A donor at the centre of a square quantum well

An electron between hard walls at z = 0 and 2.5 has H = ½p² − 1/r, with r measured from z = 1.25 on the axis, in effective atomic units. In the continuum, enclose E, the lowest level with L_z = −1 that is even about the midplane, measured from (2/25)π².

Bounds are rounded outwards (lower ones down, upper ones up), with the costs Δ rounded down, and θ and the lowest K up. Percentages come from the printed bounds, and the one after “at most” is rounded up.

With ρ the distance in the plane, 1/r ≤ 1/ρ gives the two-dimensional level n = 3/2, E ≥ −2/9.

Subband n is sin(nπz/2.5). The next six subbands of even parity, 3, 5, 7, 9, 11 and 13, cost 8, 24, 48, 80, 120 and 168 times (2/25)π² more than the lowest, or at least Δ = 6.31, 18.9, 37.8, 63.1, 94.7 and 132. Hydrogen's level n = 2 gives ⟨1/r⟩ ≤ √(2⟨K⟩)/2 for the whole kinetic energy K. The ratio of that bound to K's excess over the threshold falls as K grows. So in the higher subbands it is greatest at their lowest K, about 7.11, where it's √14.22/12.62 ≤ θ = 0.3. So 0.7Δ is left after the attraction. Let V(ρ) be the elements of 1/r from the lowest subband, with V₁ the diagonal one. Keeping that subband alone, the planar well of depth V₁ bounds E from above. Completing a square with each higher subband's remaining cost gives the deeper well W = V₁ + ΣV²/(0.7Δ), which bounds it from below. The table shows three of the V. Its W sums five, unrounded, and charges the rest of the variance to the sixth Δ.
ρ | 1/ρ | V₁ | V to 3 | V to 5 | V to 7 | variance of 1/r | W | 0.95/ρ + 0.014
0.1 | 10.0 | 3.86 | −2.0 | 1.2 | −0.82 | 6.8 | 4.92 | 9.51
0.2 | 5.00 | 2.82 | −1.1 | 0.49 | −0.26 | 1.6 | 3.12 | 4.76
0.3 | 3.33 | 2.25 | −0.69 | 0.23 | −0.097 | 0.54 | 2.36 | 3.18
0.4 | 2.50 | 1.87 | −0.46 | 0.11 | −0.039 | 0.23 | 1.92 | 2.39
0.7 | 1.43 | 1.24 | −0.17 | 0.011 | −0.0050 | 0.029 | 1.25 | 1.37
1 | 1.00 | 0.923 | −0.078 | −0.0022 | −0.0021 | 0.0061 | 0.924 | 0.964
2 | 0.500 | 0.488 | −0.013 | −0.0017 | −6.0e-4 | 1.7e-4 | 0.488 | 0.489
3 | 0.333 | 0.330 | −0.0041 | −6.7e-4 | −2.3e-4 | 1.8e-5 | 0.330 | 0.331
5 | 0.200 | 0.199 | −9.3e-4 | −1.6e-4 | −5.7e-5 | 8.9e-7 | 0.199 | 0.204
8 | 0.125 | 0.125 | −2.3e-4 | −4.2e-5 | −1.5e-5 | 5.5e-8 | 0.125 | 0.133
The last column is proved to exceed W, so E ≥ −0.014 − 0.95²/(2·1.5²) ≥ −0.215. The mean squared separation along z is 6.25·(1/12 − 0.5/π²) ≈ 0.204, so far out V₁ ≈ 1/ρ − 0.102/ρ³.

Fine staircases put V₁'s level between −0.205420 and −0.205364, so E ≤ −0.205364. All the V² add up to the variance of 1/r in the lowest subband, so W's sum can stop after a few terms, with the remainder charged to the next Δ:
terms | next Δ | lower | gap/binding | seconds
0 | 6.31 | −0.205888 | 0.26% | 0.6
1 | 18.9 | −0.205858 | 0.24% | 0.7
2 | 37.8 | −0.205855 | 0.24% | 0.7
3 | 63.1 | −0.205855 | 0.24% | 0.7
5 | 132 | −0.205855 | 0.24% | 0.7
So one subband misses at most 0.24% of the binding energy, which is taken at the upper bound. The staircases' own error is 11% of the last gap.

The one-subband state has ⟨ρ⟩ ≈ 3.25 and ⟨V₁⟩ ≈ 0.389, and ⟨V²⟩/Δ is 0.0018/6.31 ≈ 2.9e-4 for 3, 1.3e-4/18.9 ≈ 6.9e-6 for 5, 3.6e-5/37.8 ≈ 9.5e-7 for 7, 1.2e-5/63.1 ≈ 1.9e-7 for 9 and 5.6e-6/94.7 ≈ 5.9e-8 for 11 (uncertified).

Moving the donor (at the centre only odd n couple):
its z | θ | lower | upper | gap/binding
1.25 | 0.3 | −0.205855 | −0.205364 | 0.24%
0.9375 | 0.54 | −0.20249 | −0.20078 | 0.85%
0.625 | 0.54 | −0.19189 | −0.18943 | 1.3%
0.3125 | 0.54 | −0.17759 | −0.17577 | 1.0%
0 | 0.54 | −0.16378 | −0.16267 | 0.68%
−0.625 | 0.54 | −0.141365 | −0.140901 | 0.33%